Smearing bounds for a quantum plasma of two species

Point charges Z fill space on a rigid background of charge density −3/(4πr_s³), with Coulomb forces, in Hartree units. We bound the ground-state energy per particle, ε, at r_s = 0.03, 0.4, 1.5 and 5.

Species | Fixed share | Z | Mass | Statistics
A | 0.5 | 3 | 1 | Fermi, four flavours
B | 0.5 | 5 | 3 | Fermi, four flavours

Bounds are rounded outwards (lower ones down, upper ones up) unless marked ≈, and each species' trial energy is rounded up. Gaps come from the printed numbers.

Following Lieb and Narnhofer, smear each charge over a radius R, with a share Q(y) of it within yR. By Newton's theorem that lowers the repulsion, and with the self-energies Z²α/R added the electrostatic energy is positive. Here α = (1 + ∫₀¹Q²/y² dy)/2. The background costs ZβR²/(2r_s³) more, with β = ∫₀¹y² dQ. The best R = r_s∛(Zα/β) bounds the potential energy by −cZ^(5/3)/r_s, where c = (3/2)∛(α²β).

(a) The density ∝ y³(1 + 2y³)(1 − y) has Q = (105/29)y⁶ − (90/29)y⁷ + (140/29)y⁹ − (126/29)y¹⁰, so Q²/y² = (11025/841)y¹⁰ − (18900/841)y¹¹ + (8100/841)y¹² + (29400/841)y¹³ − (51660/841)y¹⁴ + (22680/841)y¹⁵ + (19600/841)y¹⁶ − (35280/841)y¹⁷ + (15876/841)y¹⁸. Then 2α = 1 + 11025/9251 − 1575/841 + 8100/10933 + 2100/841 − 3444/841 + 2835/1682 + 19600/14297 − 1960/841 + 15876/15979 = 91765513/77689898, and β = 315/116 − 70/29 + 1260/319 − 105/29 = 805/1276. So ∛(α/β) = 0.9782 and c ≤ 0.9056.

(b) The density ∝ (1 + 2y²)/y² has Q = (3/5)y + (2/5)y³, so Q²/y² = 9/25 + (12/25)y² + (4/25)y⁴. Then 2α = 1 + 9/25 + 4/25 + 4/125 = 194/125, and β = 1/5 + 6/25 = 11/25. So ∛(α/β) = 1.208 and c ≤ 0.9635.

(c) The density ∝ (1 + 5y³)(1 − y²) has Q = (40/41)y³ − (24/41)y⁵ + (100/41)y⁶ − (75/41)y⁸, so Q²/y² = (1600/1681)y⁴ − (1920/1681)y⁶ + (8000/1681)y⁷ + (576/1681)y⁸ − (10800/1681)y⁹ + (10000/1681)y¹⁰ + (3600/1681)y¹¹ − (15000/1681)y¹² + (5625/1681)y¹⁴. Then 2α = 1 + 320/1681 − 1920/11767 + 1000/1681 + 64/1681 − 1080/1681 + 10000/18491 + 300/1681 − 15000/21853 + 375/1681 = 2143100/1682681, and β = 24/41 − 120/287 + 75/41 − 60/41 = 153/287. So ∛(α/β) = 1.061 and c ≤ 0.9003.

The uniform ball has α = β = 3/5 and c = 9/10, the best of these. Here ⟨Z^(5/3)⟩ = 0.5 × 6.24025 + 0.5 × 14.6201 = 10.4302, which one radius for all would raise to ∛(⟨Z²⟩²⟨Z⟩) = ∛(17² × 4) = 10.4951. Ideal Fermi seas bound the kinetic energy by (0.5 × 0.174019 + 0.5 × 0.0580063)/r_s² ≈ 0.116013/r_s². From above, fermions take the best of a Fermi sea, a polarized one and a polarized determinant of Gaussians on a bcc lattice. The species are either mixed but independent, or apart in neutral domains, and the table has each one's energy per particle.

r_s | 0.03 | 0.4 | 1.5 | 5
ε ≥, uniform balls of one radius | −186.0 | −22.89 | −6.246 | −1.885
ε ≥, (a) | −186.0 | −22.89 | −6.246 | −1.885
ε ≥, (b) | −206.1 | −24.40 | −6.649 | −2.006
ε ≥, (c) | −184.2 | −22.76 | −6.209 | −1.874
ε ≥, uniform balls with R ∝ ∛Z | −184.1 | −22.75 | −6.207 | −1.873
A mixed | 138.9 (sea) | −3.75 (polarized) | −1.820 (crystal) | −0.664 (crystal)
B mixed | −87.0 (sea) | −21.94 (crystal) | −6.631 (crystal) | −2.102 (crystal)
ε ≤, mixed | 26.0 | −12.84 | −4.225 | −1.383
A apart | 296.2 (sea) | −3.73 (polarized) | −2.314 (crystal) | −0.885 (crystal)
B apart | −89.0 (sea) | −25.06 (crystal) | −7.678 (crystal) | −2.446 (crystal)
ε ≤, apart | 103.6 | −14.39 | −4.996 | −1.665
best gap/(0.9⟨Z^(5/3)⟩/r_s) | 67% | 36% | 19% | 11%